Sums of squares for the gap of a 5-state chain with a matrix-product ground state

On an infinite chain with the states |0⟩, |1⟩, |2⟩, |3⟩, |4⟩, Ω has amplitudes ⋯A(s₁)A(s₂)⋯, where
A(0) = [[1,0,0], [0,0,0], [0,0,1]]
A(1) = [[0,0,1], [0,0,0], [0,0,0]]
A(2) = [[0,2,0], [0,0,0], [0,0,0]]
A(3) = [[0,0,0], [1,0,0], [0,1,0]]
A(4) = [[0,0,0], [0,0,0], [1,0,0]]
In H = Σhᵢ, each h projects 2 adjacent sites on the kernel of their density matrix in Ω. Bound the bulk gap Δ.

All bounds are rounded outwards (lower ones down, upper ones up). The percentage width comes from the printed bounds, as does the percentage after “at least”, which is rounded down.

The entries of A(s₁)A(s₂) give the 2-site states that occur in Ω:
(1,1): |00⟩ + |14⟩ + 2|23⟩
(1,2): 2|02⟩ + |13⟩
(1,3): |01⟩ + |10⟩
(2,1): |30⟩
(2,2): 2|32⟩
(2,3): |31⟩
(3,1): |04⟩ + |33⟩ + |40⟩
(3,2): |03⟩ + 2|42⟩
(3,3): |00⟩ + |41⟩
They span 9 of 25 dimensions. Products of length 2 span all 3×3 matrices and 3 sites have exactly 9 zero-energy states. So on any longer stretch those differ only by their end indices, and Ω is the infinite chain's only one. The range of h, split into the parts P that it does not mix, is the orthogonal complement, spanned by these orthogonal vectors (squared norms in brackets):
P₁: φ₁ = |11⟩ (1); φ₂ = |12⟩ (1); φ₃ = |20⟩ (1); φ₄ = |21⟩ (1); φ₅ = |22⟩ (1); φ₆ = |24⟩ (1); φ₇ = |34⟩ (1); φ₈ = |43⟩ (1); φ₉ = |44⟩ (1)
P₂: φ₁₀ = |00⟩ − |14⟩ − |41⟩ (3); φ₁₁ = 2|00⟩ + 4|14⟩ − 3|23⟩ − 2|41⟩ (33)
P₃: φ₁₂ = |01⟩ − |10⟩ (2)
P₄: φ₁₃ = |02⟩ − 2|13⟩ (5)
P₅: φ₁₄ = 2|03⟩ − |42⟩ (5)
P₆: φ₁₅ = |04⟩ − |33⟩ (2); φ₁₆ = |04⟩ + |33⟩ − 2|40⟩ (6)

The transfer map E(X) = ΣA(s)XA(s)ᵀ is [[1,4,1], [1,0,0], [1,1,1]] on X₁₁,X₂₂,X₃₃, [[0,0], [1,0]] on X₁₂,X₂₃ (likewise transposed) and 1 on X₁₃ (likewise transposed). From x⁴(x − 1)²(x − 3)(x² + x − 1) = 0 its top eigenvalue is λ = 3, with left eigenvector L = diag(2, 3, 1) and right R = diag(3, 1, 2). The next in modulus is −1.62, so the correlation length is 1.62.

Upper bound. Superpose, with phases zˣ = e^(ikx), the states in which site x has B in place of A, where B(0) = e₁₁, B(1) = 0, B(2) = 0, B(3) = 2e₂₁, B(4) = e₃₁ in matrix units eᵢⱼ. A term of H feels only the copies with B under it, and each φ with N ≠ 0 contributes:
φ | N = ⟨φ|BA + zAB⟩ | tr(N†LNR)/‖φ‖²
φ₁₀ | e₁₁ − e₃₃ | 8/3
φ₁₁ | (2−6z)e₁₁ − 2e₃₃ | 248/33 − (48/11) cos k
φ₁₂ | e₁₃ | 2
φ₁₃ | 2e₁₂ | 8/5
φ₁₄ | −2e₃₂ | 4/5
φ₁₅ | −ze₃₁ | 3/2
φ₁₆ | (−2+z)e₃₁ | 5/2 − 2 cos k
The sum 1022/55 − (70/11) cos k, over λ²tr(LR) = 99, is the energy per site: 1372/5445 at k = π. Less their component 9/11 along Ω, copies 0,1,2,3 sites apart overlap by 84/121, −48/121, 29/121, −15/121, and the Fourier sum of all overlaps is the squared norm per site, 138/55. So Δ ≤ 0.101. The single mode Σₓe^(ikx)(Oₓ − ⟨O⟩)Ω with O = |2⟩⟨2| and k = π gives 123/682. Optimizing B on 1, 2, 3 sites (36, 180, 900 parameters, 7 s) gives Δ ≤ 0.0995, 0.0871, 0.0862 at k = π.

Lower bounds. Let εₘ be the least nonzero level of m consecutive terms with open ends. Terms more than 1 apart commute, so their products are ≥ 0, and ‖h‖ ≤ 1. Squaring the block and adding its translates, as Knabe did, then gives Δ ≥ (mεₘ − 1)/(m − 1), which no length below makes positive. More flexibly, a semidefinite program makes Σᵢⱼhᵢhⱼ/(m − |i − j|) − γΣhᵢ/m + Y⊗1 − 1⊗Y ≥ 0 on the block, where Y acts on the excited states of m − 1 terms, within each class of strings that they connect. Over all translates Y cancels and only distant products are missing, so H² ≥ γH and Δ ≥ γ.
m | largest matrix | εₘ ≥ | unknowns in Y | γ | seconds
2 | 11 | 0.1525 | 18 | fails (≈ −0.25) | 0.07
3 | 36 | 0.1557 | 299 | 0.0635 | 0.8
4 | 121 | 0.1281 | 4083 | 0.0835 | 19

What mattered at m = 3. Each version of that inequality is limited by a worst block state (uncertified), whose products at distance 0, 1, … add up to about the best γ, in units of its energy. With Y = 0 it has 21, 52, 27% of its energy on successive terms, whereas Y forces equal shares.
version | % of its energy in the leading parts of h | products by distance | γ
Y = 0 | P₂: 41, P₆: 32, P₁: 10, P₃: 7, the rest: 10 | 1.000, −1.277, 0.048 | none
no products beyond distance 1 | P₆: 35, P₂: 30, P₁: 13, P₃: 10, the rest: 12 | 1.000, −1.093 | none
full | P₂: 41, P₆: 35, P₃: 7, P₄: 7, the rest: 10 | 1.0000, −1.0001, 0.0636 | 0.0635
The best trial state puts 5, 45, 6, 6, 6, 32% of its energy in P₁, P₂, P₃, P₄, P₅, P₆.

So 0.0835 ≤ Δ ≤ 0.0862, a width of 3.1% of the upper bound. The level ε₄ exceeds Δ by at least 48%. A ring of 6 sites has gap 0.0866 (uncertified), but these bounds are for the infinite chain.